The dipole moment μ_z of formaldehyde oxide from energy bounds alone

Formaldehyde oxide, H₂COO, has a symmetric H₂C–O unit in the yz plane, with z pointing from C to O, and O′ turned about z by τ from the +y side. It has C–H = 1.09 Å, C–O = 1.26 Å, O–O′ = 1.32 Å, ∠HCO = 117°, ∠COO′ = 120° and τ = 0°. Ĥ is the Coulomb Hamiltonian of 18 electrons (6 more are frozen) in 11 orbitals: 4a′² 5a′² 6a′² 7a′² 8a′² 1a″² 9a′² 10a′² 2a″² of Hartree–Fock (RHF) in cc-pVDZ, and the lowest 2 of the 5 virtual combinations closest to the STO-3G space. Its rounded integrals define a finite-basis problem, not the continuum one. Energies are in mEh, with totals counted from E(RHF) = −188.565 Eh. The Fock levels are 4a′ −1573 (62% on O), 5a′ −1200 (52% on O′), 6a′ −912 (38% on C), 7a′ −767 (38% on O), 8a′ −711 (30% on O′), 1a″ −670 (65% on O), 9a′ −577 (37% on O), 10a′ −408 (89% on O′), 2a″ −375 (76% on O′), 3a″ 139 (62% on C) and 11a′ 467 (50% on O′). Percentages are uncertified weights of orbitals on sets of like atoms and, below, of vectors in excitations i → a of the RHF determinant (only the largest are listed).

ψ is the lowest of 642 ¹A′ states (in Cs), and A is the dipole moment μ_z, Σqz over all charges q, about the centre of nuclear charge (in D). Operators are projected on these states. Enclose ⟨A⟩ in ψ from the concavity of the lowest energy of Ĥ + λA, using a sharp floor under the second level and these trial states, found anew at each λ in fixed orbitals: Ritz vectors in the Hartree–Fock determinant's Krylov spaces. Bounds are rounded outwards. Widths are taken from the printed bounds; other table entries, intermediate steps and diagnostics use unrounded values.

As exceptions, the worked example's bounds on ⟨A⟩, its δ, each λ* and ratios quoted in the text come from the printed numbers. The Ritz bound U is rounded up, and Temple's L down.

Shell by shell, RHF gives −1.188 (frozen electrons) − 2×0.942 (4a′) − 2×1.603 (5a′) + 2×3.405 (6a′) + 2×2.404 (7a′) + 2×0.694 (8a′) − 2×0.720 (1a″) + 2×1.031 (9a′) − 2×3.790 (10a′) − 2×2.344 (2a″) ≈ −4.92. A's spectrum lies between A₋ = −27.9 and A₊ = 19.4. With ψ as a trial state, the lowest ¹A′ level of Ĥ + λ(A + 4.9) obeys E₀(λ) ≤ E₀(0) + λ(⟨A⟩ + 4.9). So ⟨A⟩ is enclosed by a Ritz bound U ≥ E₀(0) and Temple's L = E − σ²/(β − E) ≤ E₀(±λ), where E and σ are a trial state's mean energy and spread. β is the second level (at λ = 0, 72% 2a″ → 3a″) rounded down, and is proved by an untimed Cholesky factorization after lifting the lowest state. λ is in mEh per D.

Krylov 6 (6 functions) has U = −72.78. At λ = 10, L = −68.089 − 22.543²/(179 + 68.089) ≈ −70.15, so ⟨A⟩ ≥ −4.9 + (−70.15 + 72.78)/10 ≈ −4.7. At λ = −10, L = −86.843 − 46.665²/(135 + 86.843) ≈ −96.66, so ⟨A⟩ ≤ −4.9 + (−72.78 + 96.66)/10 ≈ −2.5.
λ | E | σ | β | L | ⟨A⟩
−50 | −236.44 | 117 | −8 | −295.92 | ≤ −0.4
−20 | −109.95 | 60.5 | 107 | −126.83 | ≤ −2.1
−10 | −86.84 | 46.7 | 135 | −96.66 | ≤ −2.5
−5 | −78.67 | 40.8 | 147 | −86.04 | ≤ −2.2
−2 | −74.86 | 37.4 | 154 | −80.96 | ≤ −0.8
0 | −72.78 | 35.1 | 158 | −78.12 | –
2 | −71.08 | 32.7 | 163 | −75.66 | ≥ −6.4
5 | −69.24 | 29.1 | 169 | −72.79 | ≥ −5.0
10 | −68.09 | 22.5 | 179 | −70.15 | ≥ −4.7
20 | −72.84 | 12.4 | 196 | −73.42 | ≥ −5.0
50 | −139.27 | 43.2 | 227 | −144.37 | ≥ −6.4

Summed over excited states, the uncertified curvature −E₀″(0) is χ = 2×2.35²/233 (72% 2a″ → 3a″) + 2×2.85²/520 (67% 1a″ → 3a″) + 2×1.08²/710 (27% 9a′² → 3a″²) + 2×1.58²/817 (36% 8a′ → 11a′) + … ≈ 0.0968. If the uncertainty δ = U − L(0) = 5.34 and χ stayed constant, ±λ would give a width of 2δ/λ + χλ, which is least, 2.0, at λ* = √(10.68/0.0968) ≈ 11. Of the actual 2.2, rounding aside, about 46% comes from curvature, 40% from the errors of L and the rest from the error of U. Upper bounds E cannot replace L: doing so at λ = ±1 would claim [−4.002, −3.908], and miss the true −3.857.

For each trial space, trying round λ in a range set by λ*, the excitation gap and A's spread, and with the width in units of 1.06, the distance from RHF's −4.92 to the uncertified true −3.86:
trial | dimension | ms each | δ | λ* | best λ tried | lower | upper | width
RHF | 1 | <0.1 | 590 | 110 | 50, −20 | −20 | A₊ | 37
Krylov 2 | 2 | 0.9 | 120 | 50 | 50, −20 | −10 | 8 | 17
Krylov 4 | 4 | 1 | 22 | 21 | ±20 | −5.5 | −0.8 | 4.4
Krylov 6 | 6 | 2 | 5.3 | 11 | ±10 | −4.7 | −2.5 | 2.1
Krylov 8 | 8 | 3 | 1.9 | 6.3 | ±5 | −4.4 | −3.1 | 1.2
Krylov 12 | 12 | 4 | 0.011 | 0.48 | ±0.5 | −3.904 | −3.810 | 0.089
Krylov 16 | 16 | 5 | 0.00011 | 0.048 | ±0.05 | −3.8620 | −3.8528 | 0.0087

From Krylov 6 to Krylov 16, δ shrinks 48000-fold and the width 240-fold. The RHF value, −4.92135, is first excluded by Krylov 6, and Krylov 16 proves that correlation in this space raises ⟨A⟩ by 1.0593 to 1.0686 D. ⟨A⟩ is negative, as Krylov 4 is the first to prove. Of the uncertified shift, 1.06, changes of occupation (chiefly 1a″ −0.041, 9a′ −0.013, 2a″ −0.100, 3a″ +0.142 and 11a′ +0.034) supply 0.58. The other 0.48 is off-diagonal, A_pq times the density matrix, with its largest terms from 2a″–3a″ (2×2.83×0.153 ≈ 0.87), 1a″–2a″ (2×2.22×(−0.0358) ≈ −0.16) and 9a′–11a′ (2×1.85×(−0.0384) ≈ −0.14).

Varying O–O′, with new orbitals but λ kept near its best value above, Krylov 16 gives:
O–O′ | RHF value | β − U | δ | λ | lower | upper
1.10 Å | −2.92 | 347 | 0.00034 | ±0.1 | −2.586 | −2.570
1.32 Å | −4.92 | 232 | 0.00011 | ±0.05 | −3.8620 | −3.8528
1.50 Å | −5.23 | 167 | 0.00031 | ±0.1 | −4.354 | −4.337
1.80 Å | −4.55 | 73 | 0.032 | ±0.2 | −4.23 | −3.88
2.10 Å | −3.86 | 29 | 0.016 | ±0.2 | −3.41 | −3.23

So ⟨A⟩ is lower at 1.50 Å than at any other value shown.